A ground-state bootstrap for a spin-½ chain with XZ, ZX, X and Z terms

Each site n ∈ ℤ has a spin ½, with Pauli matrices Xₙ, Yₙ, Zₙ, and

H = Σₙ [XₙZₙ₊₁ + ZₙXₙ₊₁ + 1.5 Xₙ − Zₙ].

Without a trial state, bound ⟨YₙYₙ₊₁⟩ and the energy per site, e, in every translation-invariant ground state.

Bounds are rounded outwards (lower ones down, upper ones up). Widths and percentages come from the printed bounds.

A ground state is stationary and no local operator A can lower its energy, so ⟨[H, A]⟩ = 0 and ⟨A†[H, A]⟩ ≥ 0. Here

[H, Xₙ] = 2i(−Yₙ + Xₙ₋₁Yₙ + YₙXₙ₊₁),
[H, Yₙ] = 2i(Xₙ + 1.5Zₙ − Xₙ₋₁Xₙ + Zₙ₋₁Zₙ − XₙXₙ₊₁ + ZₙZₙ₊₁),
[H, Zₙ] = 2i(−1.5Yₙ − Zₙ₋₁Yₙ − YₙZₙ₊₁).

A semidefinite program over locally translation-invariant density matrices on three spins gives only ⟨YₙYₙ₊₁⟩ ≥ −1. Each line adds one equation, or the real part of one inequality, rescaled and with its strings translated to the origin. It was picked for its gain and brevity, from up to 12 violated ones tried at that step. Its value at the previous optimum and the program's new bound follow.
- A = 2X₁ + iY₁ − 2Z₂: ⟨X₁ + 14Z₁ − 16X₁Z₂ + 22Y₁Y₂ − 20Z₁X₂ + 6Z₁Z₂ − 4X₁X₂Z₃ + 4Y₁Y₂Z₃ + 4Z₁Z₂Z₃⟩ ≥ 8 (was −22.00), and now ⟨YₙYₙ₊₁⟩ ≥ −0.543.
- A = Y₁Z₂: ⟨2Z₁ + 2X₁Z₂ − 3Y₁Y₂ + 3Z₁Z₂ − 2X₁X₂Z₃ − 2Y₁Y₂Z₃ + 2Z₁Z₂Z₃⟩ = 0 (was 5.81), and now ⟨YₙYₙ₊₁⟩ ≥ −0.357.
- A = Z₁X₂ + iZ₁Y₂ + Z₁Z₂: ⟨13X₁ + Z₁ + 6X₁X₂ + 14Z₁X₂ − 4Z₁Z₂ + 4Z₁X₂X₃ − 4Z₁X₂Z₃⟩ ≤ −10 (was −3.88), and now ⟨YₙYₙ₊₁⟩ ≥ −0.296.
- A = X₁X₂ + 2iX₁Y₂ + 2X₁Z₂: ⟨6X₁ − 9Z₁ − 4X₁X₂ + 22X₁Z₂ − 2Z₁X₂ + 4Z₁Z₂ + 8X₁Z₂X₃ − 4X₁Z₂Z₃⟩ ≤ −16 (was 2.97), and now ⟨YₙYₙ₊₁⟩ ≥ −0.088.

Starting afresh from ⟨YₙYₙ₊₁⟩ ≤ 1:
- A = 2Y₂ − 2iZ₂ + iX₁X₂: ⟨10X₁ + 10Z₁ − 2X₁X₂ + 17X₁Z₂ + 6Y₁Y₂ + 14Z₁X₂ + 4X₁X₃ + 2X₁X₂X₃ − 2X₁Y₂Y₃ + 2X₁Z₂Z₃⟩ ≤ −16 (was 6.00), and now ⟨YₙYₙ₊₁⟩ ≤ 0.667.
- A = Z₁Y₂: ⟨2Z₁ − 3Y₁Y₂ + 2Z₁X₂ + 3Z₁Z₂ − 2Z₁X₂X₃ − 2Z₁Y₂Y₃ + 2Z₁Z₂Z₃⟩ = 0 (was −3.77), and now ⟨YₙYₙ₊₁⟩ ≤ 0.296.
- A = X₁Y₂: ⟨2X₁ − 2X₁X₂ − 3X₁Z₂ + 2Y₁Y₂ + 2X₁X₂X₃ − 2X₁Y₂Y₃ − 2X₁Z₂Z₃⟩ = 0 (was 1.46), and now ⟨YₙYₙ₊₁⟩ ≤ 0.261.
- A = X₁X₂ + 2iY₁X₂ + 2Z₁X₂: ⟨6X₁ − 9Z₁ − 4X₁X₂ − 2X₁Z₂ + 22Z₁X₂ + 4Z₁Z₂ + 8X₁Z₂X₃ − 4Z₁Z₂X₃⟩ ≤ −16 (was −14.28), and now ⟨YₙYₙ₊₁⟩ ≤ 0.256.

Starting afresh from e ≤ 1.829:
- A = 2Y₁Y₂ − 2iY₁Z₂ − Z₁Z₂: ⟨39X₁ + 4Z₁ + 18X₁X₂ + 22X₁Z₂ + 6Z₁X₂ + 4X₁Z₃ + 4Z₁X₃ + 4X₁X₂Z₃ + 8X₁Z₂X₃ + 8Z₁X₂X₃⟩ ≤ −18 (was 70.79), and now e ≤ 0.416.
- A = X₁ + iY₁ − iY₁X₂: ⟨3X₁ + 6Z₁ + 3X₁X₂ − 4X₁Z₂ − 8Z₁X₂ − 2X₁X₃ + 2X₁Z₂X₃ + 2Z₁X₂X₃⟩ ≥ 4 (was −10.35), and now e ≤ −0.399.
- A = 2X₁Z₂ + 2iY₁Z₂ + Z₁X₂: ⟨27X₁ − 18Z₁ + 4X₁X₂ + 34X₁Z₂ + 4Y₁Y₂ − 12Z₁X₂ − 4X₁X₂X₃ − 4X₁Y₂Y₃ − 4X₁Z₂Z₃ − 16Z₁X₂Z₃⟩ ≤ −16 (was 0.33), and now e ≤ −0.707.

The state may be averaged over complex conjugation and over the Pauli strings that commute with H, which settles many equations. With the remaining ones that fit the window (for single strings A within it), and the inequalities of all A on k adjacent spins, the bounds are as follows. Widths are those of e, relative to the estimate |e| ≈ 2.86775 from the trial state below.

spins | k | equations | ⟨YₙYₙ₊₁⟩ | e | width / |e| | time
3 | 2 | 7 | 0.155 to 0.190 | −2.880 to −2.789 | 3.2% | 0.08 s
4 | 3 | 22 | 0.1698 to 0.1754 | −2.8709 to −2.8659 | 0.17% | 0.5 s
5 | 3 | 94 | 0.1710 to 0.17211 | −2.868112 to −2.86711 | 0.035% | 1 s
6 | 3 | 376 | 0.17160 to 0.17188 | −2.86791 to −2.86763 | 0.0098% | 29 s

A matrix-product state of bond dimension 16 has ⟨YₙYₙ₊₁⟩ = 0.1717 and proves e ≤ −2.86775. On five spins:

conditions | ⟨YₙYₙ₊₁⟩
equations only | −0.587 to 0.663
equations, k = 1 | 0.073 to 0.205
equations, k = 2 | 0.159 to 0.178
equations, k = 3 | 0.1710 to 0.17211
e ≤ −2.86775 only | 0.159 to 0.186
equations, k = 3, e ≤ −2.86775 | 0.17169 to 0.17211

The interval from commutators, of width 0.00111, is 24 times narrower than the one from the trial energy, of width 0.027. On five spins positivity alone gives e ≥ −2.868321, and commutators raise that to −2.868112, closing about 37% of its gap to −2.86775. Without a trial state, the best bounds are 0.17160 ≤ ⟨YₙYₙ₊₁⟩ ≤ 0.17188 and −2.86791 ≤ e ≤ −2.86763. They come from the first table's row for six spins. The programs' certificates are not printed.